Barta bounds for the 3pσ level of CB¹⁰⁺ at R = 2.5

An electron in ℝ³ has H = −½Δ − 6/r_A − 5/r_B in atomic units, with A and B fixed 2.5 apart. With ξ = (r_A+r_B)/2.5 and η = (r_B−r_A)/2.5, 3pσ is f(ξ)g(η), where f has one node and g has one node. We enclose its energy E without any integral.

Bounds are rounded outwards (lower ones down, upper ones up). Gaps come from the printed bounds.

For E = −(8/25)p², 2r_Ar_B(H−E) acts on fg as the sum of
X = −(ξ²−1)∂² − 2ξ∂ + p²(ξ²−1) − 27.5ξ and Y = −(1−η²)∂² + 2η∂ + p²(1−η²) − 2.5η.
X's second eigenvalue α and Y's second β grow with p and cancel at 3pσ, so α + β ≥ 0 at some p proves E ≥ −(8/25)p². Barta's inequality, applied between the nodes, keeps them within the ranges of Xf/f and Yg/g for trial functions with the right numbers of nodes. These ratios have poles unless Xf and Yg vanish at the nodes.

From below, take p = 3.995, t = (ξ−1)/(ξ+1) in [0,1), and f = (ξ+1)^(2.45) e^(−3.995ξ)h(t). Then Xf/f has the term (7.99×3.45 − 27.5)ξ ≥ 0.0655, and the rest is −22.0255 − 6.0025t − [t(1−t)²h″ + (1 − 13.08t − 3.9t²)h′]/h. Put h = (t−0.076)exp(∫v dt) with v = ℓ + (t−0.076)(−0.01), where ℓ ≈ 0.1280 has the least degree that makes Xf vanish at 0.076. That makes the rest
−8.9963 + 0.0970t + 0.0910t² − 0.0308t³ + 0.0028t⁴ − 0.0001t⁵,
which runs from −8.9963 at t = 0 to −8.8364 at 1. Adding the ξ term's 0.0655, α ≥ −8.931.
Put g = (η−0.81)exp(∫v dη) with v = ℓ + (η−0.81)(3.95 + 1.17η), where ℓ ≈ 2.3553 has the least degree that makes Yg vanish at 0.81. Then Yg/g = 15.9600 − 2.5η − 15.9600η² − (1−η²)(3.7149 − 2.7289η + 7.0385η² + 7.0254η³ + 1.3689η⁴) + 2η(−0.8442 + 3.0023η + 1.17η²) − (2.0844 − 2.3707η − 7.9η² − 2.34η³), the last bracket coming from differentiating the factor (η−0.81). That is
10.1608 + 0.9112η − 5.3790η² − 5.0743η³ + 5.6696η⁴ + 7.0254η⁵ + 1.3689η⁶,
whose turning and end values are 8.9579 at η = −1, 8.9823 at −0.92, 8.9627 at −0.75, 10.1969 at 0.08, 9.0069 at 0.63 and 14.6826 at 1. So β ≥ 8.957, α + β ≥ 0.026, and E ≥ −(8/25)(3.995)² ≥ −5.108. Here and below, coefficients are shown rounded, but each step and value uses the exact ones.

From above, take p = 3.978, and f = (ξ+1)^(2.456) e^(−3.978ξ)h(t). Then Xf/f has the term (7.956×3.456 − 27.5)ξ ≤ −0.004064, and the rest is −21.9959 − 6.0319t − [t(1−t)²h″ + (1 − 13t − 3.912t²)h′]/h. Put h = (t−0.0764)exp(∫v dt) with v = ℓ + (t−0.0764)(−0.014), where ℓ ≈ 0.1230 has the least degree that makes Xf vanish at 0.0764. That makes the rest
−9.0310 + 0.0070t + 0.0077t² − 0.0353t³ + 0.0039t⁴ − 0.0002t⁵,
whose turning and end values are −9.0310 at t = 0, −9.0291 at 0.35 and −9.0480 at 1. Adding the ξ term's −0.004064, α ≤ −9.033.
Put g = (η−0.55)exp(∫v dη) with v = ℓ + (η−0.55)(3.165 + 0.989η), where ℓ ≈ 0.7885 has the least degree that makes Yg vanish at 0.55. Then Yg/g = 15.8245 − 2.5η − 15.8245η² − (1−η²)(3.5278 − 3.0136η + 4.9864η² + 5.1844η³ + 0.9781η⁴) + 2η(−0.9522 + 2.6211η + 0.989η²) − (3.4626 + 0.4009η − 6.33η² − 1.978η³)
= 8.8341 − 1.7917η − 5.7110η² − 4.2421η³ + 4.0083η⁴ + 5.1844η⁵ + 0.9781η⁶,
whose turning and end values are 8.9589 at η = −1, 9.0016 at −0.89, 8.9302 at −0.57, 9.0039 at −0.22, 5.1478 at 0.77 and 7.2601 at 1. So β ≤ 9.004, α + β ≤ −0.029, and E ≤ −(8/25)(3.978)² ≤ −5.063.

At p = 3.995, α's floor −8.931 becomes −27.62 with the node 0.076 at 0.066, −11.41 with the node 0.076 at 0.086 and −8.931 without the coefficient −0.01. At p = 3.995, β's floor 8.957 becomes 7.29 with the node 0.81 at 0.76, 7.31 with the node 0.81 at 0.86, −5.35 without the coefficient 3.95 and 4.36 without the coefficient 1.17. Without (ξ+1)^(2.45), Xf/f would fall like −19.51ξ and give no bound.

Tuning p, the nodes and the polynomials in the two exponents, of the listed degrees in t and η, gives these bounds on E. It starts from a fit to the finite-difference results below. The slack is how far the floors lie under α and β at the true p.
degrees | lower | upper | gap/(−E) | slack under α, β | time
1, 1 | −7.24 | −3.79 | 68% | 0.003, 6 | 0.1 s
1, 2 | −5.18 | −4.87 | 6.1% | 0.003, 0.4 | 0.1 s
2, 3 | −5.090 | −5.071 | 0.37% | 0.0003, 0.05 | 0.1 s
2, 4 | −5.089 | −5.076 | 0.26% | 0.0003, 0.06 | 0.3 s
3, 5 | −5.0811 | −5.0771 | 0.079% | <10⁻⁶, 0.01 | 0.3 s
4, 7 | −5.07876 | −5.07796 | 0.016% | <10⁻⁶, 0.002 | 0.2 s
5, 9 | −5.07849 | −5.07829 | 0.0039% | <10⁻⁶, 0.0004 | 0.3 s

Finite differences, uncertified, give E ≈ −5.07839 and α = −β ≈ −8.985, with f vanishing at t ≈ 0.076 and g vanishing at η ≈ 0.720.